Order of two Bloch levels at M in a tetragonal lattice with space group P4₂/nbc

A particle in the infinite continuum has H = −∇² + V, with

V = 0.4 C₁ − 0.3 C₂ + 0.5 C₃
C₁ = sin x sin y
C₂ = cos 2x cos z − cos 2y cos z
C₃ = sin 2x cos y sin 2z − cos x sin 2y sin 2z

The coordinates are the phases bᵢ·r of the cell's reciprocal basis, so ∇² = ∂x² + ∂y² + 0.25∂z², with energies in units of ħ²b₁²/2m. Reciprocal vectors G = (h, j, l) have integer entries, and |G|² = h² + j² + 0.25l².

At Bloch vector k = (1/2, 1/2, 0), sector A is odd under (x, y, z) → (x, −y + π, −z) and (−y + π, x, z + π). Sector B is even under (−y, −x, z + π) and (x + π, y + π, −z), and odd under (y + π, x + π, z + π). Bound their lowest levels, E_A and E_B, and Δ = E_B − E_A.

Bounds are rounded outwards (lower ones down, upper ones up), and each term in a sum's upper bound is rounded up. Percentages and bounds on Δ come from the printed numbers.

Term by term V ≥ −(0.4×1 + 0.3×2 + 0.5×2) = −2, and subdividing the cell proves V ≥ v = −1.01.

Sector A has symmetrized waves of kinetic energy 0.5, 0.75, 1.5, …, of which eight are needed.

function | kinetic energy t | mean square
f₁ = sin(x/2 + y/2) − cos(x/2 − y/2) | 0.5 | 1
f₂ = cos(3x/2 + y/2) + sin(3x/2 − y/2) + cos(x/2 + 3y/2) − sin(x/2 − 3y/2) | 2.5 | 2
f₃ = [cos(3x/2 + y/2) + sin(3x/2 − y/2) − cos(x/2 + 3y/2) + sin(x/2 − 3y/2)] cos z | 2.75 | 1
f₄ = [cos(3x/2 + y/2) − sin(3x/2 − y/2) − cos(x/2 + 3y/2) − sin(x/2 − 3y/2)] sin 2z | 3.5 | 1
f₅ = sin(3x/2 + 3y/2) + cos(3x/2 − 3y/2) | 4.5 | 1
f₆ = [sin(5x/2 + y/2) − cos(5x/2 − y/2) − sin(x/2 + 5y/2) + cos(x/2 − 5y/2)] cos z | 6.75 | 1
f₇ = [sin(5x/2 + y/2) + cos(5x/2 − y/2) − sin(x/2 + 5y/2) − cos(x/2 − 5y/2)] sin 2z | 7.5 | 1
f₈ = [cos(5x/2 + 3y/2) + sin(5x/2 − 3y/2) − cos(3x/2 + 5y/2) + sin(3x/2 − 5y/2)] sin 2z | 9.5 | 1

C₁f₁ = (1/4) f₁ + (1/4) f₂ − (1/4) f₅
C₂f₁ = −(1/2) f₃ + (1/2) f₆
C₃f₁ = (1/4) f₄ − (1/4) f₇ − (1/4) f₈
Vf₁ = 0.1 f₁ + 0.1 f₂ + 0.15 f₃ + 0.125 f₄ − 0.1 f₅ − 0.15 f₆ − 0.125 f₇ − 0.125 f₈

So f₁ has energy θ = 0.5 + 0.1 = 0.6, and squared couplings (after normalization) w₂ = 0.1²×2 = 0.02, w₃ = 0.15² = 0.0225, w₄ = 0.125² = 0.015625, w₅ = 0.1² = 0.01, w₆ = 0.15² = 0.0225, w₇ = 0.125² = 0.015625 and w₈ = 0.125² = 0.015625. W = V − v is nonnegative with mean 1.11 in f₁, so Cauchy–Schwarz gives W ≥ |Wf₁⟩⟨Wf₁|/⟨f₁, Wf₁⟩ (Aronszajn). This rank-one term lifts the lowest level of −∇² + v from −0.51 to at least E, for any E between that and the next level, −0.26, at which Σ w/(t + v − E) ≤ 1.11²/(E + 0.51) − 1.11. At E = −0.27 the left side is 0.02/1.76 + 0.0225/2.01 + 0.015625/2.76 + 0.01/3.76 + 0.0225/6.01 + 0.015625/6.76 + 0.015625/8.76 ≤ 0.012 + 0.012 + 0.006 + 0.003 + 0.004 + 0.003 + 0.002 = 0.042 and the right is at least 4.023, so E_A ≥ −0.27. V averages 0.1 in f₂, so f₁ + u f₂ has energy (0.6 + 0.4 u + 5.2 u²)/(1 + 2 u²), and u = −0.05 gives E_A ≤ 0.60.

Sector B starts at t = 0.5, 1.5, 1.5, …, of which nine are needed.

function | t | mean square
g₁ = sin(x/2 − y/2) | 0.5 | 1/2
g₂ = sin(3x/2 + y/2) − sin(x/2 + 3y/2) | 2.5 | 1
g₃ = sin(3x/2 + y/2) cos z + sin(x/2 + 3y/2) cos z | 2.75 | 1/2
g₄ = cos(3x/2 − y/2) sin 2z + cos(x/2 − 3y/2) sin 2z | 3.5 | 1/2
g₅ = sin(3x/2 − 3y/2) | 4.5 | 1/2
g₆ = cos(3x/2 + 3y/2) sin 2z | 5.5 | 1/4
g₇ = sin(5x/2 − y/2) cos z − sin(x/2 − 5y/2) cos z | 6.75 | 1/2
g₈ = cos(5x/2 + y/2) sin 2z + cos(x/2 + 5y/2) sin 2z | 7.5 | 1/2
g₉ = cos(5x/2 − 3y/2) sin 2z + cos(3x/2 − 5y/2) sin 2z | 9.5 | 1/2

C₁g₁ = −(1/4) g₁ − (1/4) g₂ + (1/4) g₅
C₂g₁ = −(1/2) g₃ + (1/2) g₇
C₃g₁ = (1/4) g₄ + (1/2) g₆ − (1/4) g₈ − (1/4) g₉
Vg₁ = −0.1 g₁ − 0.1 g₂ + 0.15 g₃ + 0.125 g₄ + 0.1 g₅ + 0.25 g₆ − 0.15 g₇ − 0.125 g₈ − 0.125 g₉

Here θ = 0.5 − 0.1 = 0.4, and w₂ = 0.1²×2 = 0.02, w₃ = 0.15² = 0.0225, w₄ = 0.125² = 0.015625, w₅ = 0.1² = 0.01, w₆ = 0.25²/2 = 0.03125, w₇ = 0.15² = 0.0225, w₈ = 0.125² = 0.015625 and w₉ = 0.125² = 0.015625. Now W has mean 0.91, and E = 0.343 lies between −0.51 and 0.49. The sum is 0.02/1.147 + 0.0225/1.397 + 0.015625/2.147 + 0.01/3.147 + 0.03125/4.147 + 0.0225/5.397 + 0.015625/6.147 + 0.015625/8.147 ≤ 0.0175 + 0.0162 + 0.0073 + 0.0032 + 0.0076 + 0.0042 + 0.0026 + 0.0020 = 0.0606, against 0.91²/0.853 − 0.91 ≥ 0.0608, so E_B ≥ 0.343. V averages −0.1 in g₂, so g₁ + u g₂ has energy (0.4 − 0.4 u + 4.8 u²)/(1 + 2 u²), and u = 0.05 gives E_B ≤ 0.391.

So far −0.257 ≤ Δ ≤ 0.661, which leaves the order open. Now let P project on a sector's n functions of least kinetic energy, listed above or not. Ritz's upper bound ignores the rest. Schur's lower bound keeps the couplings to them, but lowers V to −1.01 among them. Aronszajn's lowers W = V + 1.01 ≥ 0 to WP(PWP)⁻¹PW, and also bounds the second level, which Temple's inequality needs.

sector | n | Ritz (upper) | Schur | Aronszajn | Temple | (upper − best lower)/splitting | time
A | 1 | 0.60 | −0.27 | −0.27 | no bound | 432% | 4 ms
A | 3 | 0.600 | 0.539 | 0.542 | −0.001 | 29% | 3 ms
A | 7 | 0.579 | 0.556 | 0.557 | 0.216 | 11% | 5 ms
A | 18 | 0.5693 | 0.5599 | 0.5601 | 0.3420 | 4.6% | 5 ms
A | 40 | 0.561372 | 0.561303 | 0.561304 | 0.557985 | 0.034% | 12 ms
A | 91 | 0.5613125 | 0.5613079 | 0.5613079 | 0.5609591 | 0.0023% | 26 ms
A | 205 | 0.56130814 | 0.56130813 | 0.56130813 | 0.56130763 | 5.0×10⁻⁶% | 0.1 s
B | 1 | 0.400 | 0.339 | 0.343 | −1.302 | 28% | 5 ms
B | 3 | 0.400 | 0.339 | 0.343 | 0.224 | 28% | 5 ms
B | 8 | 0.376 | 0.356 | 0.357 | 0.275 | 9.4% | 6 ms
B | 18 | 0.3678 | 0.3585 | 0.3586 | 0.3077 | 4.6% | 6 ms
B | 41 | 0.359820 | 0.359756 | 0.359756 | 0.358944 | 0.032% | 11 ms
B | 91 | 0.3597636 | 0.3597600 | 0.3597600 | 0.3596873 | 0.0018% | 29 ms

Hence −0.20154814 ≤ Δ ≤ −0.20154453, and B is lower. Among all the levels at this k (uncertified), E_A is shared by bands 3 and 4 and E_B is shared by bands 1 and 2.

First-order perturbation theory gives Δ = −0.2. Second order gives 0.6 − 0.02/2 − 0.0225/2.25 − 0.015625/3 − 0.01/4 − 0.0225/6.25 − 0.015625/7 − 0.015625/9 ≈ 0.56472 for A, which is provably too high, by about 1.7% of |Δ|. For B it gives 0.4 − 0.02/2 − 0.0225/2.25 − 0.015625/3 − 0.01/4 − 0.03125/5 − 0.0225/6.25 − 0.015625/7 − 0.015625/9 ≈ 0.35847, which is provably too low, by about 0.64% of |Δ|.

Against E_B ≈ 0.35976, at n = 8 the Ritz value, 0.37581, is 0.01605 too high and the Schur bound, 0.35674, is 0.00302 too low. The omitted part of the state has mean kinetic energy 6.1 and mean potential −0.1 (uncertified), where the bound assumes −1.01. Giving every omitted function the least of their kinetic energies, 4.5, makes the Schur bound 0.34543, which multiplies its error by 4.7. Using the floor −2 instead makes the Schur bound 0.35145, which multiplies its error by 2.8.